An electron in a layer with a magnetic field and a Robin wall: local-energy bounds

In effective atomic units, H = −½ d²/dz² + 0.125(z − 2)² acts in the 1D continuum region 0 < z < 4, with ∂ψ/∂z = ψ at z = 0 and ψ = 0 at z = 4. A magnetic field B = 0.5 lies in the plane of the walls, and the momentum along them centres its parabola at z = 2. Bound E, the second level, from both sides.

Bounds, including intermediate ones, are rounded outwards (lower ones down, upper ones up). Gaps and shortfalls come from the printed numbers.

Since 0.5 − ½z + 0.125z² ≥ 0, and the second level without it is at least 0.8958, E ≥ 0.8958.

Put z = 4x and write ψ = f(x). On 0 < x < 1,
  Hf = [−f″ + (16 − 64x + 64x²)f]/32.
The boundary conditions are f′(0) = 4f(0) and f(1) = 0. Any such f with one simple node and a bounded local energy e = Hf/f is the second eigenfunction of H − e, with eigenvalue 0, so E lies between the extremes of e. The node is put at x = 3/7. For e to stay finite, f needs f″(1) = 0 and f″(3/7) = 0.

The simplest choice is f = 1755 + 7020x − 23526x² − 41060x³ + 102851x⁴ − 47040x⁵ = (1 − x)(3 − 7x)(585 + 4290x + 5093x² − 6720x³). Then e = (6261 + 41400x − 38908x² − 39728x³ + 189008x⁴ − 107520x⁵)/(4680 + 34320x + 40744x² − 53760x³), which is least near x = 0.47 and greatest at x = 1, so 0.81 ≤ E ≤ 1.95.

Degree 7 allows:
  f = (1 − x)(3 − 7x)(9 + 66x + 139x² − 138x³ − 126x⁴ + 98x⁵) = 27 + 108x − 180x² − 1342x³ + 1975x⁴ + 588x⁵ − 1862x⁶ + 686x⁷,
  f′ = 108 − 360x − 4026x² + 7900x³ + 2940x⁴ − 11172x⁵ + 4802x⁶,
  f″ = −360 − 8052x + 23700x² + 11760x³ − 55860x⁴ + 28812x⁵,
  32·Hf = 792 + 8052x − 31764x² − 14800x³ + 161828x⁴ − 231692x⁵ + 58976x⁶ + 167776x⁷ − 163072x⁸ + 43904x⁹,
  e = (66 + 891x + 169x² − 2749x³ + 3928x⁴ + 200x⁵ − 3584x⁶ + 1568x⁷)/(72 + 528x + 1112x² − 1104x³ − 1008x⁴ + 784x⁵).
Expand both polynomials in x^j(1 − x)^(7 − j):
j | numerator | denominator | ratio
0 | 66 | 72 | 0.917
1 | 1353 | 1032 | 1.311
2 | 6901 | 5792 | 1.191
3 | 13771 | 14896 | 0.924
4 | 14752 | 18776 | 0.786
5 | 11931 | 11688 | 1.021
6 | 4257 | 3360 | 1.267
7 | 489 | 384 | 1.273
The denominators are positive, so f has no other zero and e is a weighted mean of the ratios. Rows 4 and 1, rounded outwards, prove 0.785 ≤ E ≤ 1.312. Subdivision sharpens that to 0.916 ≤ E ≤ 1.274, with e least at x = 0.

The next level is Δ ≈ 1.26 higher. Polynomials that share a numerical solution's node, near x = 0.4341, are fitted to flatten e about its energy. Checked exactly, they give:
degree | lower | upper | gap/Δ | seconds
7 | 0.99 | 1.15 | 0.13 | 0.01
9 | 1.065 | 1.084 | 0.015 | 0.02
11 | 1.0747 | 1.0760 | 0.0010 | 0.03
13 | 1.075328 | 1.075397 | 5.5e-5 | 0.04
16 | 1.07536299 | 1.07536382 | 6.6e-7 | 0.06

At E ≈ 1.07536 the eigenfunction's series begins 1 + 4x − 9.21x² − 22.9x³ − 1.88x⁴ + 63.4x⁵, and f/27 begins 1 + 4x − 6.67x² − 49.7x³ + 73.1x⁴ + 21.8x⁵. The printed f of degree 7 has ⟨z⟩ ≈ 1.784, against 1.727 for the eigenfunction (both uncertified). Its bounds are 0.28 Δ apart, while its mean energy is only 2.8e-4 Δ above E (from unrounded values). With the node held at 3/7, the fit of degree 16 gives only 1.046 ≤ E ≤ 1.104, a gap of 0.046 Δ. The comparison bound falls short of the best upper bound by 0.14 Δ (potential's minimum).

Local-energy bounds on the same level as the outer wall moves:
outer wall's z | lower | upper
2.8 | 1.8889 | 1.8890
3.6 | 1.2508 | 1.2509
4 | 1.0753 | 1.0754
5.2 | 0.8365 | 0.8366